Young-diagram inequalities for an SU(3) strip with four sites, one square and four heptagons per cell

For each n ∈ ℤ, the sites aₙ, bₙ, cₙ and dₙ have three states (colours), P swaps two sites, and

H = Σₙ [P(aₙ, dₙ) + P(cₙ, bₙ₊₁) + P(aₙ, aₙ₊₁) + P(bₙ, bₙ₊₁) + P(bₙ, aₙ₊₁) + P(dₙ, cₙ₊₁)].

Bound the ground-state energy per cell, e, in exact rationals.

Bounds are rounded outwards (lower ones down, upper ones up), but values after ≈ are rounded to the nearest. The gap and percentages come from the printed bounds.

Averaged over n, let x = ⟨P(aₙ, dₙ) + P(cₙ, bₙ₊₁)⟩/2, y = ⟨P(aₙ, aₙ₊₁) + P(bₙ, bₙ₊₁)⟩/2, z = ⟨P(bₙ, aₙ₊₁)⟩ and u = ⟨P(dₙ, cₙ₊₁)⟩, so that e = 2x + 2y + z + u. A block here is two groups of sites, with one coupling inside each and one between them. The sum P(A) of all swaps in a group equals Σ(column − row) over the boxes of its Young diagram, which has at most three rows and is written by row lengths. The swaps across are P(A; B) = P(A ∪ B) − P(A) − P(B), and α⊗β → γ gives the diagrams of A, B and A ∪ B. A block's lowest level, averaged over its images under the lattice's symmetries, is a linear inequality on the means, and a linear program combines these.

Single bonds give x ≥ −1, y ≥ −1, z ≥ −1 and u ≥ −1, so e ≥ −2 − 2 − 1 − 1 = −6. Such blocks of three gain nothing in x, y, z and u alone.

Blocks of four sites:
- P(a₁, d₂, a₃; a₂) is least for [21]⊗[1] → [211], at −2 − 0 = −2, so x + 2y ≥ −2 (the last optimum had −3).
- P(b₁, a₃; a₂, b₂) is least for [11]⊗[2] → [211], at −2 + 1 − 1 = −2, tied with [2]⊗[11] → [211] and [2]⊗[2] → [22], so y + z ≥ −1 (was −2).
Then e = (3/2)x + (1/2)(x + 2y) + (y + z) + u ≥ −3/2 − 1 − 1 − 1 = −9/2 = −4.5. An optimal point is x = −1, y = −1/2, z = −1/2, u = −1.

Blocks of five sites:
- P(a₁, b₁, d₂, a₃; a₂) is least for [22]⊗[1] → [221], at −2 − 0 = −2, tied with [31]⊗[1] → [311], so x + 2y + z ≥ −2 (was −5/2).
Then e = x + (x + 2y + z) + u ≥ −1 − 2 − 1 = −4. An optimal point is x = −1, y = 0, z = −1, u = −1. Such blocks of six gain nothing in x, y, z and u alone.

All two-group blocks of up to six among nine consecutive sites (ordered a₁, b₁, c₁, d₁, a₂, …), with 20 unknowns, stay at −4.

From above, take products of antisymmetrized blocks. A swap is −1 inside one, and between blocks its mean is the chance of equal colours. Periods of 1, 2 and 3 cells were searched.
- Single sites, repeated every two cells: give colour 1 to a₁, b₁, c₁, colour 2 to d₁, a₂, b₂ and colour 3 to c₂, d₂. Then x = 0, y = 0, z = 0 and u = 0, so e ≤ 0.
- Pairs, repeated every two cells: antisymmetrize c₁b₂ in colours {1, 2}, d₁c₂ in colours {1, 2} and a₂d₂ in colours {1, 2}; give colour 3 to a₁, b₁. Then x = (2×0 − 2×1)/4 = −1/2, y = 0, z = 0 and u = (−1 + 1/2)/2 = −1/4, so e ≤ −5/4 = −1.25.
- Up to three sites, repeated every three cells: antisymmetrize b₁c₁b₂ in a singlet, d₁c₂b₃ in a singlet, a₂d₂c₃ in a singlet and a₃d₃a₄ in a singlet. Then x = (2×1/3 − 4×1)/6 = −5/9, y = (4×1/3 − 2×1)/6 = −1/9, z = 1/3 and u = (−2×1 + 1/3)/3 = −5/9, so e ≤ −14/9 ≈ −1.5556.

Numerically, weighted clusters of 9 sites certify e ≥ −4.154 (0.2 s for the best cluster tried), and a matrix-product state of bond dimension 32 certifies e ≤ −2.486 (3 s). The gap between the rational bounds −4 and −14/9 is 2.444, about 54% of the best upper bound's depth below the infinite-temperature energy of 2.

The matrix-product state has x = −0.568, y = −0.200, z = −0.139 and u = −0.812 (uncertified).